N-representability conditions beyond T1 and T2: H₆⁻ on a cubic lattice with spacing 1.70 Å

H₆⁻, on the sites (0,0,0), (0,0,1), (0,1,0), (0,1,1), (0,2,0), (1,1,0) of a cubic lattice with spacing 1.70 Å. We keep all 7 electrons, in 6 atom-centred combinations of ROHF/6-31G orbitals of the doublet. They are 1 = s(H1), 2 = s(H2), 3 = s(H3), 4 = s(H4), 5 = s(H5), 6 = s(H6).

H = Σ h_pq E_pq + ½ Σ (pq|rs)(E_pq E_rs − δ_qr E_ps), where E_pq = a_p†a_q + b_p†b_q, and a and b annihilate up and down electrons. Our bounds are for this finite model, defined by these rounded integrals, with h_pq = h_qp, (pq|rs) = (qp|rs) = (rs|pq) and all others zero. Repulsion integrals under 2 were replaced by their mean field. All energies are in millihartree.
h11 = −1643, h22 = −1594, h33 = −1872, h44 = −1709, h55 = −1503, h66 = −1607, h12 = −84, h13 = −80, h14 = −19, h15 = 9, h16 = −19, h23 = −10, h24 = −81, h26 = −3, h34 = −94, h35 = −72, h36 = −87, h45 = −13, h46 = −18, h56 = −19
(11|11) = 621, (11|22) = 291, (11|33) = 301, (11|44) = 213, (11|55) = 157, (11|66) = 214, (22|22) = 664, (22|33) = 214, (22|44) = 300, (22|55) = 139, (22|66) = 176, (33|33) = 714, (33|44) = 290, (33|55) = 301, (33|66) = 291, (44|44) = 642, (44|55) = 216, (44|66) = 213, (55|55) = 619, (55|66) = 213, (66|66) = 637
(12|12) = 5, (13|13) = 6, (14|14) = 2, (24|24) = 7, (34|34) = 4, (35|35) = 6, (36|36) = 4
(11|12) = −4, (11|13) = −7, (11|14) = 13, (11|15) = 9, (11|16) = 2, (11|23) = 5, (11|24) = −2, (11|35) = −8, (11|36) = 2, (22|12) = −7, (22|14) = 8, (22|23) = 5, (22|24) = −16, (22|25) = 9, (22|34) = 2, (22|35) = −3, (22|45) = −5, (33|13) = −16, (33|14) = 5, (33|15) = 2, (33|16) = 3, (33|23) = 4, (33|35) = −17, (33|45) = 2, (33|56) = 3, (44|12) = −2, (44|14) = 14, (44|15) = −2, (44|23) = 3, (44|24) = −13, (44|34) = 4, (44|36) = 2, (44|45) = −6, (55|13) = −9, (55|15) = 10, (55|23) = −2, (55|24) = −3, (55|25) = 7, (55|34) = 6, (55|35) = −8, (55|36) = 2, (55|45) = −5, (55|56) = 3, (66|34) = 3

We want a narrow window on the energy E of the lowest doublet. What should we reach for if even the three-index conditions T1 and T2 aren't enough? The variational 2-RDM (two-electron reduced density matrix) lower bound, or bootstrap, is a semidefinite program. Its unknowns are the one- and two-body moments (expectation values), and it minimizes ⟨H⟩ under conditions that the true state meets. The moments that it finds, the minimizer, need not be those of any state. They can be taken real, and averaged over spin rotations. For an open shell, averaging over rotations makes the program smaller but the bound weaker. We start with the sum rules ⟨N⟩ = 7, ⟨E_pq N⟩ = 7⟨E_pq⟩ and ⟨S²⟩ = ¾, and with ⟨O†O⟩ ≥ 0 for every O that removes two electrons (the P condition), adds two (Q) or moves one (G). Once we have added the three-index conditions, we set a target for the gap. At each step we try several further conditions, and keep the cheapest that meets the target, or else the cheapest that gains at least half as much as the best.

For orbital 1, say, α1 = a1†a1, β1 = b1†b1, α1′ = 1 − α1, n1 = E11, m1 = 2 − n1, q1 = n1 − 1, S1 is its spin, and s1 projects on single occupation. A configuration lists the number of electrons in each orbital. The upper bound comes from a trial state, here the lowest doublet eigenvector, at −6679.048. Its main configurations, with their weights rounded down, are 211111 21.0%, 111121 13.7%, 111211 9.3%, 121111 8.7%, 112111 8.4%, 210121 7.7%. Numbers are computed in floating point unless they are called proved. Proved bounds are rounded outwards. Unproved energies and gains can be off by 1 in their last digit, as we round them so that they add up. Working uses the printed numbers, an expectation value given without working uses the unrounded moments, and a 0 may be a small number rounded.

P, Q and G give −6705.228, which leaves a gap of 26.180. We show a few of the moments, rounded, in units of 10⁻³. We mostly pick ones that differ a lot from the trial state's, or that a test below depends on.
moment | meaning | trial state | minimizer
q2 | excess electrons in s(H2) | 109 | 141
s4 | s(H4) singly occupied | 712 | 736
S3·S6 | spin correlation of s(H3) and s(H6) | −96 | −195
S4·S6 | spin correlation of s(H4) and s(H6) | 15 | 88
E43 | an electron from s(H3) to s(H4) | 75 | 129
E63 | an electron from s(H3) to s(H6) | 291 | 373
E42m2 | an electron from s(H2) to s(H4), times holes in s(H2) | 307 | 241
Against the trial state, the minimizer changes the terms of H that move no electrons by −39.52. Among the others, it saves most on moving an electron from s(H3) to s(H6) (−13.31), then an electron from s(H3) to s(H4) (−8.41), then an electron from s(H1) to s(H2) (−6.25).

Erdahl's T1 condition is ⟨O†O + OO†⟩ ≥ 0 for any sum O of products of three annihilators. The three-body terms cancel. T2 is like T1, but for products of a creator followed by two annihilators. The negative eigenvalues of the whole T1 matrix, over spin orbitals, add up to −859 in those units, with most weight on products of the orbitals 124 (7%), 135 (5%), 356 (5%) and 134 (4%). Those of T2 add up to −3835, led by 5†13 (2%), 3†35 (2%), 1†35 (2%) and 3†13 (2%).

To find the numbered tests, we scan thousands of simple inequalities at the minimizer, and pick a few that it breaks, favouring short ones with a large estimated gain.

(1) This tests the amplitude for moving an electron from s(H2) to s(H4) with the T1 operators u = a2b2a4, v = a2a4b4 and w = a1b1a4, writing (u,v) for ⟨u†v + vu†⟩.
(u,u) = ⟨α2β2α4 + α2′β2′α4′⟩ = ⟨½ − ½ s2 + ½ q2q4⟩ = 500 − ½(737) + ½(−113) = 75
(v,v) = ⟨α2α4β4 + α2′α4′β4′⟩ = ⟨½ − ½ s4 + ½ q2q4⟩ = 500 − ½(736) + ½(−113) = 75.5
(w,w) = ⟨α1β1α4 + α1′β1′α4′⟩ = ⟨½ − ½ s1 + ½ q1q4⟩ = 500 − ½(638) + ½(55) = 208.5
(u,v) = ⟨b4†b2 − b4†b2α2 − b4†b2α4⟩ = ⟨−½ E42n4 + ½ E42m2⟩ = −½(424) + ½(241) = −91.5
(u,w) = ⟨a2†b2†b1a1⟩ = ⟨½ E21²⟩ = ½(27) = 13.5
(v,w) = ⟨−a2†b4†b1a1⟩ = ⟨−½ E21E41⟩ = −½(−27) = 13.5
For O = 6u + 6v − w, (O,O) = 36(75) + 36(75.5) + 208.5 + 72(−91.5) − 12(13.5) − 12(13.5) = −1285.5, which is impossible. The trial state gives 477.

(2) X = q2 + q4, the electrons in s(H2) and s(H4) less 2, takes integer values, so X² ≥ X.
⟨X⟩ = ⟨q2 + q4⟩ = 141 + 182 = 323
⟨X²⟩ = ⟨2 − s2 − s4 + 2 q2q4⟩ = 2000 − 737 − 736 + 2(−113) = 301
⟨½X(X − 1)⟩ = ½(301) − ½(323) = −11, which is impossible. The trial state gives 7.5.

T2′ extends T2 by letting each of its two squares add its own single annihilators, on any of the same orbitals, to O.
Adding all of T1, which costs 2695, leaves 8.464. Adding all of T2′ as well, which costs 30201, leaves 1.413.

Step 1. Together they give −6680.461, which leaves a gap of 1.413. We set a target of 0.1. The unit is now 10⁻⁴.
moment | meaning | trial state | minimizer
S2·S6 | spin correlation of s(H2) and s(H6) | −313 | −451
S3·S6 | spin correlation of s(H3) and s(H6) | −963 | −1099
S4·S6 | spin correlation of s(H4) and s(H6) | 152 | 269
E43 | an electron from s(H3) to s(H4) | 750 | 833
E63 | an electron from s(H3) to s(H6) | 2906 | 3048
Against the trial state, the minimizer changes the terms of H that move no electrons by −3.33. Among the others, it saves most on moving an electron from s(H3) to s(H6) (−2.27), then an electron from s(H3) to s(H4) (−1.29).

We can ask that a few orbitals have a positive reduced density matrix, with only the electron numbers and spins that the other orbitals can complete. Its higher moments are new unknowns, shared with any other condition on those orbitals. Three-positivity is ⟨O†O⟩ ≥ 0 for every O with terms of degree one and three, with the three-body moments as new unknowns.
A condition's cost is its number of Lagrange multipliers: one for an equation or inequality, and r(r + 1)/2 for each spin block with r rows, which makes 2034 for P, Q and G. Its least eigenvalue is that of its matrix at the current minimizer, in the moments' units, with a row for each distinct product of operators. Its gain is the rise in the bound when we add it and solve again. A density matrix has a row for each allowed state. Higher moments are chosen to make the least eigenvalue as large as possible, even where kept conditions share them.
To search for good orbitals for a type and size of condition, we find its least eigenvalue on up to 20 sets, and try those where it is lowest.
condition | cost | least eigenvalue | gain
density matrix of {3,5,6} | 104 | −0.57 | 0.026
density matrix of {1,2,3,4} | 846 | −0.57 | 0.552
density matrix of {1,2,4,5} | 846 | −0.37 | 0.217
density matrix of {1,3,5,6} | 846 | −0.25 | 0.117
density matrices of all triples | 2080 | −0.57 | 0.079
three-positivity on {1,2,3,4} | 5732 | −7.6 | 0.289
three-positivity on {1,2,3,4,5} | 21330 | −10 | 0.586
three-positivity on {1,2,3,4,6} | 21330 | −9.9 | 0.551
We keep the density matrix of {1,2,3,4}, and the gap falls to 0.861.

Step 2.
moment | meaning | trial state | minimizer
S2·S6 | spin correlation of s(H2) and s(H6) | −313 | −394
S3·S6 | spin correlation of s(H3) and s(H6) | −963 | −1043
S4·S6 | spin correlation of s(H4) and s(H6) | 152 | 219
E43 | an electron from s(H3) to s(H4) | 750 | 798
E63 | an electron from s(H3) to s(H6) | 2906 | 3002

The Brillouin conditions are ⟨[H, E_pq]⟩ = 0, which holds in any eigenstate.
condition | cost | least eigenvalue | gain
Brillouin conditions | 15 | – | 0.002
density matrix of {3,5,6} | 104 | −0.55 | 0.028
density matrix of {1,2,3,6} | 846 | −0.18 | 0.137
density matrix of {1,3,5,6} | 846 | −0.22 | 0.105
density matrix of {2,3,5,6} | 846 | −0.20 | 0.097
three-positivity on {1,3,5,6} | 5732 | −4.1 | 0.052
three-positivity on {1,2,3,4,5} | 21330 | −1.8 | 0.149
three-positivity on {1,2,3,5,6} | 21330 | −5.5 | 0.175
three-positivity on {1,3,4,5,6} | 21330 | −6.0 | 0.239
We keep the density matrix of {1,2,3,6}, and the gap falls to 0.724.

Step 3.
moment | meaning | trial state | minimizer
S2·S6 | spin correlation of s(H2) and s(H6) | −313 | −391
S3·S6 | spin correlation of s(H3) and s(H6) | −963 | −1059
S4·S6 | spin correlation of s(H4) and s(H6) | 152 | 216
E43 | an electron from s(H3) to s(H4) | 750 | 792
E63 | an electron from s(H3) to s(H6) | 2906 | 2986

condition | cost | least eigenvalue | gain
density matrix of {3,4,6} | 104 | −0.05 | 0.007
density matrix of {1,2,4,5} | 846 | −0.09 | 0.045
density matrix of {1,3,5,6} | 846 | −0.08 | 0.048
density matrix of {3,4,5,6} | 846 | −0.06 | 0.044
three-positivity on {3,4,5,6} | 5732 | −0.38 | 0.008
three-positivity on {1,2,3,4,5} | 21330 | −1.9 | 0.133
three-positivity on {1,3,4,5,6} | 21330 | −2.3 | 0.168
We keep three-positivity on {1,3,4,5,6}, and the gap falls to 0.556.

We stop here, as the program now has too many unknowns.

These three additions cost 23022, and fall short of the target. Leaving out each addition in turn would lose 0.586, 0.066 and 0.168. With our additions but without T2′, the gap would be 1.754. For the member of the multiplet with Sz = S, which S₊ annihilates, instead of the average over rotations, P, Q, G, T1 and T2′ alone would leave 0.505.

For the conditions that we kept, the Lagrange multipliers write H as a constant plus terms with nonnegative expectation values (a sum-of-squares certificate, too long to print). Rounding them and the trial state, checking in exact arithmetic and rounding the result outwards proves −6679.605 ≤ E ≤ −6679.048.
Evaluating the certificate in the trial state shows where the remaining gap is, rounded so as to add up: 0.005 in Q, 0.025 in all of T1, 0.266 in all of T2′, 0.076 in the density matrix of {1,2,3,4}, 0.024 in the density matrix of {1,2,3,6} and 0.160 in three-positivity on {1,3,4,5,6}. The other conditions have under 0.001 each.